Forces and potentials from energy bounds for ¹Ag, ³B₃u and ³B₂u in two electrons on four charges 5/4 (60° rhombus, R = 1.5 bohr)

Two electrons move in the continuum around fixed point charges: X(1), X(2), X(3) and X(4) go round a rhombus of side R, whose angle at X(1) is 60°, where R = 1.5. In atomic units Ĥ = h₁ + h₂ + 1/r₁₂, with h = −∇²/2 − (5/4)/r_X(1) − (5/4)/r_X(2) − (5/4)/r_X(3) − (5/4)/r_X(4). Energies omit the Coulomb energy among the centres, 5·(25/16)/1.5 + (25/16)/2.598 ≈ 5.810. The point group is D2h, with X(1) at (1.30, 0, 0), X(2) at (0, 0.75, 0), X(3) at (−1.30, 0, 0) and X(4) at (0, −0.75, 0). In each of the sectors ¹Ag (totally symmetric), ³B₃u (transforming like x) and ³B₂u (transforming like y), the levels are E₀ ≤ E₁ ≤ …, with each multiplet counted once. What does an enclosure of E₀ prove about the exact state?

Bounds are rounded outwards (lower ones and ρ down, upper ones up), and the factor 2λ + 2c − s is rounded up. Relative widths come from the printed numbers.

Certified lower bounds on the levels of h include −3.615 (1ag), −2.673 (1b₃u), −2.473 (1b₂u), −1.899 (2ag), −1.188 (2b₃u), −1.184 (2b₂u) and −0.826 (3b₂u). Their sums bound the levels of Ĥ, as the repulsion is positive. Bazley's projection, 1/r₁₂ ≥ (Q r₁₂ Q)⁻¹ with Q spanned by the pairs of 38 orbitals, restores part of it:

sector | some low configurations without repulsion | Bazley's E₀ ≥ | Bazley's E₁ ≥
¹Ag | (1ag)² −7.230, 1ag 2ag −5.514, (1b₃u)² −5.346 | −6.436 | −4.975
³B₃u | 1ag 1b₃u −6.288, 1ag 2b₃u −4.803, 1b₃u 2ag −4.572 | −5.756 | −4.466
³B₂u | 1ag 1b₂u −6.088, 1ag 2b₂u −4.799, 1ag 3b₂u −4.441 | −5.522 | −4.450

A normalized ψ of K correlated Gaussians has λ = ⟨Ĥ⟩ and r = (Ĥ − λ)ψ. Even with half its kinetic energy, h is certified to stay above −4.5. So with T the electrons' kinetic energy and any s > 0, Ĥ + c ≥ (T + s)/2 for c = 9 + s/2. Given ρ ≤ E₁ and μ ≥ ⟨r|(Ĥ + c)⁻¹|r⟩, the weighted Temple inequality bounds λ − E₀ by ε = μ(ρ + c)/(ρ − λ). Where Bazley's bound on E₀ is closer, ε is the distance to that. The part χ of ψ orthogonal to the exact state lies above ρ and has ⟨χ|Ĥ − E₀|χ⟩ ≤ ε, so ‖χ‖² ≤ b = ε/(ρ − λ) and ⟨χ|T|χ⟩ ≤ τ = 2ε + (2λ + 2c − s)b. By hydrogen's inequality ⟨χ|1/r|χ⟩ ≤ ‖χ‖‖∇χ‖, its 1/r₁₂ is at most √(bτ), and its Σ1/r over both electrons twice that. For an operator A ≥ 0, √⟨A⟩ obeys the triangle inequality, so the exact mean lies between the two values (√⟨ψ|A|ψ⟩ ± √⟨χ|A|χ⟩)², once the larger is divided by 1 − b. Each step is rounded outwards, with μ covering the rounding of λ, and each ± has one more unit in its last digit for the rounding of the root before it.

¹Ag has ρ = −4.975, s = 2 and c = 10. Some smaller bases give:

K | λ | μ | ε | b | τ | √(T in ψ) ± √τ | exact T
16 | −6.4061 | 0.00456 | 0.0161 | 0.0113 | 0.0909 | 1.416 ± 0.303 | [1.2, 3.0]
32 | −6.40770 | 0.000782 | 0.00275 | 0.00192 | 0.0155 | 1.417 ± 0.126 | [1.66, 2.39]
64 | −6.407971 | 0.000105 | 0.000369 | 0.000258 | 0.00208 | 1.4169 ± 0.0458 | [1.87, 2.15]

At K = 128 (47 s), λ = −6.4080062 and μ = 8.52×10⁻⁶. Rounding up, ε = 0.0000299, b = 0.0000299/1.4330062 = 2.09×10⁻⁵, τ = 2·0.0000299 + 5.19·2.09×10⁻⁵ = 0.000169 and √(bτ) = 5.95×10⁻⁵.

A | mean in ψ | its root ± √(bound in χ) | exact mean | relative width
T | 2.00780 | 1.4170 ± 0.0131 | [1.970, 2.046] | 3.8%
1/r₁₂ | 0.748686 | 0.86527 ± 0.00773 | [0.735, 0.763] | 3.7%
Σ1/r_X(1) | 1.59885 | 1.2645 ± 0.0111 | [1.571, 1.628] | 3.6%
Σ1/r_X(2) | 2.06694 | 1.4377 ± 0.0111 | [2.035, 2.100] | 3.1%

³B₃u has ρ = −4.466, s = 2 and c = 10. Some smaller bases give:

K | λ | μ | ε | b | τ | √(T in ψ) ± √τ | exact T
16 | −5.7470 | 0.00423 | 0.0090 | 0.00703 | 0.0638 | 1.575 ± 0.254 | [1.7, 3.4]
32 | −5.74861 | 0.000532 | 0.00230 | 0.00180 | 0.0164 | 1.576 ± 0.130 | [2.09, 2.92]
64 | −5.748810 | 5.53×10⁻⁵ | 0.000239 | 0.000187 | 0.00170 | 1.5759 ± 0.0414 | [2.35, 2.62]

At K = 128 (46 s), λ = −5.7488293 and μ = 7.17×10⁻⁶. Rounding up, ε = 0.0000310, b = 0.0000310/1.2828293 = 2.42×10⁻⁵, τ = 2·0.0000310 + 6.51·2.42×10⁻⁵ = 0.000220 and √(bτ) = 7.30×10⁻⁵.

A | mean in ψ | its root ± √(bound in χ) | exact mean | relative width
T | 2.48357 | 1.5759 ± 0.0150 | [2.436, 2.532] | 3.9%
1/r₁₂ | 0.517830 | 0.71960 ± 0.00856 | [0.505, 0.531] | 5.0%
Σ1/r_X(1) | 1.79688 | 1.3405 ± 0.0122 | [1.764, 1.830] | 3.7%
Σ1/r_X(2) | 1.70322 | 1.3051 ± 0.0122 | [1.671, 1.736] | 3.8%

³B₂u has ρ = −4.45, s = 2 and c = 10. Some smaller bases give:

K | λ | μ | ε | b | τ | √(T in ψ) ± √τ | exact T
16 | −5.5083 | 0.00398 | 0.0137 | 0.0130 | 0.119 | 1.614 ± 0.346 | [1.6, 3.9]
32 | −5.50987 | 0.000667 | 0.00350 | 0.00331 | 0.0302 | 1.614 ± 0.175 | [2.0, 3.3]
64 | −5.510120 | 8.64×10⁻⁵ | 0.000453 | 0.000428 | 0.00390 | 1.6138 ± 0.0626 | [2.40, 2.82]

At K = 128 (52 s), λ = −5.5101482 and μ = 1.11×10⁻⁵. Rounding up, ε = 0.0000582, b = 0.0000582/1.0601482 = 5.49×10⁻⁵, τ = 2·0.0000582 + 6.98·5.49×10⁻⁵ = 0.000500 and √(bτ) = 0.000166.

A | mean in ψ | its root ± √(bound in χ) | exact mean | relative width
T | 2.60422 | 1.6138 ± 0.0225 | [2.53, 2.68] | 5.8%
1/r₁₂ | 0.55484 | 0.7449 ± 0.0130 | [0.535, 0.575] | 7.2%
Σ1/r_X(1) | 1.37497 | 1.1726 ± 0.0184 | [1.332, 1.419] | 6.3%
Σ1/r_X(2) | 2.09272 | 1.4466 ± 0.0184 | [2.03, 2.15] | 5.7%

The total energy E is E₀ ∈ [λ − ε, λ] plus the centres' own [5.8097, 5.8098]. The virial theorem gives the force on a uniform stretch, −R dE/dR = E + ⟨T⟩:

state | E | E + ⟨T⟩ | dE/dR | the frame tends to
¹Ag | [−0.5984, −0.5982] | [1.3716, 1.4478] | [−0.966, −0.914] | expand
³B₃u | [0.0608, 0.0610] | [2.4968, 2.5930] | [−1.729, −1.664] | expand
³B₂u | [0.2994, 0.2997] | [2.8294, 2.9797] | [−1.99, −1.88] | expand

The exact means are ordered (with overlapping ones in braces) as follows.
T: ¹Ag < {³B₃u, ³B₂u}
1/r₁₂: ³B₃u < ³B₂u < ¹Ag
Σ1/r_X(1): ³B₂u < ¹Ag < ³B₃u
Σ1/r_X(2): ³B₃u < {³B₂u, ¹Ag}